Bounds on the magnetization of the Hubbard model with exchange on a chain with four-rings and four sites per cell at n = 1

Spin-½ electrons move on an infinite one-dimensional lattice with sites A, B, C and D in each cell. Each cell's bonds, with the far end's cell offset in brackets, are of three types:
  α: A–D
  β: B–D, C–D
  γ: A–D(1), D–A(1)
Coordination numbers are 3 for A, 1 for B and C, and 5 for D.

  H = Σ_bonds [−t T_ij + J S_i·S_j] + Σ_sites (U/2) q_i²,

with T_ij = Σ_σ (c†_iσ c_jσ + h.c.), q_i = n_i − 1 and S_i the spin at i. Here t = 1, J = 0.5 and U = 6. There is n = 1 electron per site. Let m be twice the total Sᶻ per site, and e(m) the lowest energy per site at that m. How large can m be in a ground state, with and without a field term −b m?

Bounds are rounded outwards (lower ones down, upper ones up), the lines' intercepts down, trial values Φ up and the exact e(1) in the safe direction. Percentages come from the printed numbers, and the percentage of saturation is rounded up.

Lower bounds come from Anderson's argument. In a symmetry-averaged state equivalent terms have equal means, so one cell of H − 2bSᶻ has the same mean as any cluster operator h with the same total coefficient for each type of term. That mean is at least the lowest level of h over all particle numbers. The equivalent sites are B ~ C. The coefficients are optimized on the sites A0 B0 D0 A1, and then on A0 D0 A1 B1 C1 D1 A2 D2, in 8 s a point. Sites are named by position, so B1 is site B of cell 1. Upper bounds are from matrix-product states of bond dimension up to 56. The gap between the two is given relative to the energy 0.590 that the lowest trial state gains over uncorrelated sites, filled at random so as to minimize just the on-site terms. These have energy 0.

At m = 1/4, with sites numbered from 1 as listed, the coefficients on four sites, at b = 0, round to
  h = −T_13 − 2 T_23 − 2 T_34 + 0.5 S_1·S_3 + S_2·S_3 + S_3·S_4 − 0.16 q_1² + 3.16 q_4² + 6 q_2² + 3 q_3² + 0.03 Sᶻ_1 − 0.03 Sᶻ_4.
With 0, 1, 2, … electrons the lowest levels are about 12.00, 4.73, −0.99, −3.767, −3.773, −3.767, −0.99, 4.73, 12.00. The proved minimum gives e ≥ −3.7735/4 ≥ −0.944. A separate certificate, not shown, has less rounded coefficients, and its own minimum over all particle numbers gives −0.943.

At m = 5/6, the coefficients on four sites, at b = 2.5, round to
  h = −T_13 − 2 T_23 − 2 T_34 + 0.5 S_1·S_3 + S_2·S_3 + S_3·S_4 + 0.13 q_1² + 2.87 q_4² + 6 q_2² + 3 q_3² − 1.66 Sᶻ_1 − 3.34 Sᶻ_4 − 10 Sᶻ_2 − 5 Sᶻ_3.
The levels are about 12.00, 0.28, −6.23, −8.88, −9.376, −8.88, −6.23, 0.28, 12.00. The proved minimum gives e ≥ [−9.3756 + 2.5 × 10/3]/4 ≥ −0.261.

The table's other lower bounds, including all those on 8 sites, come from separate certificates that are not shown. Unless stated otherwise, what follows uses the better lower bound in each row. Full polarization is m = 1. Each certificate holds at every m, as a line of slope b below e(m).
m | lower bound, 4 sites | lower bound, 8 sites | upper bound | gap | the better bound's line
0 | −0.943 | −0.629 | −0.585 | 7.5% | −0.629
1/4 | −0.943 | −0.629 | −0.587 | 7.1% | −0.629
1/2 | −0.931 | −0.625 | −0.590 | 5.9% | −0.728 + 0.205m
2/3 | −0.678 | −0.441 | −0.393 | 8.1% | −1.31 + 1.303m
3/4 | −0.469 | −0.324 | −0.282 | 7.1% | −1.422 + 1.464m
5/6 | −0.261 | −0.194 | −0.154 | 6.8% | −1.943 + 2.098m
The fully polarized state is a single product state, with e(1) = 5/32 exactly.

Without a field, no line may lie above a trial energy at the ground state's m. Here the state with m = 1/2 reaches −0.590, so m ≤ (−0.590 + 1.310)/1.303 ≤ 0.56. That is 56% of saturation at most. By convexity and spin reversal e(0) is the minimum, so full polarization costs at least 0.156 + 0.590 = 0.746 and at most 0.157 + 0.629 = 0.786 per site. To beat the state with m = 5/6, saturation needs b ≥ (0.156 + 0.154)/(1/6) ≥ 1.860.

In a field, m minimizes e − bm. A line a + sm and a trial value Φ of e − bm then require a + (s − b)m ≤ Φ.
  At b = 0.4 the state with m = 1/2 reaches −0.790, so m ≥ (−0.790 + 0.629)/(0 − 0.4) ≥ 0.40 and m ≤ (−0.790 + 1.310)/(1.303 − 0.4) ≤ 0.58.
  At b = 0.8 the state with m = 1/2 reaches −0.990, so m ≥ (−0.990 + 0.629)/(0 − 0.8) ≥ 0.45 and m ≤ (−0.990 + 1.310)/(1.303 − 0.8) ≤ 0.64.
  At b = 1.3 the state with m = 2/3 reaches −1.259, so m ≥ (−1.259 + 0.728)/(0.205 − 1.3) ≥ 0.48 and m ≤ (−1.259 + 1.943)/(2.098 − 1.3) ≤ 0.86.
  At b = 1.7 the state with m = 5/6 reaches −1.570, so m ≥ (−1.570 + 1.310)/(1.303 − 1.7) ≥ 0.65 and m ≤ (−1.570 + 1.943)/(2.098 − 1.7) ≤ 0.94.

Convexity also brackets the field that holds a given m between chords (lower limits under 0.01 are left out):
  m = 1/4: b ≤ (−0.590 + 0.629)/0.25 ≤ 0.16
  m = 1/2: b ≤ (−0.282 + 0.625)/0.25 ≤ 1.38
  m = 2/3: b ≥ (−0.441 + 0.590)/(1/6) ≥ 0.89 and b ≤ (−0.154 + 0.441)/(1/6) ≤ 1.73
  m = 3/4: b ≥ (−0.324 + 0.590)/0.25 ≥ 1.06 and b ≤ (0.157 + 0.324)/0.25 ≤ 1.93
  m = 5/6: b ≥ (−0.194 + 0.393)/(1/6) ≥ 1.19 and b ≤ (0.157 + 0.194)/(1/6) ≤ 2.11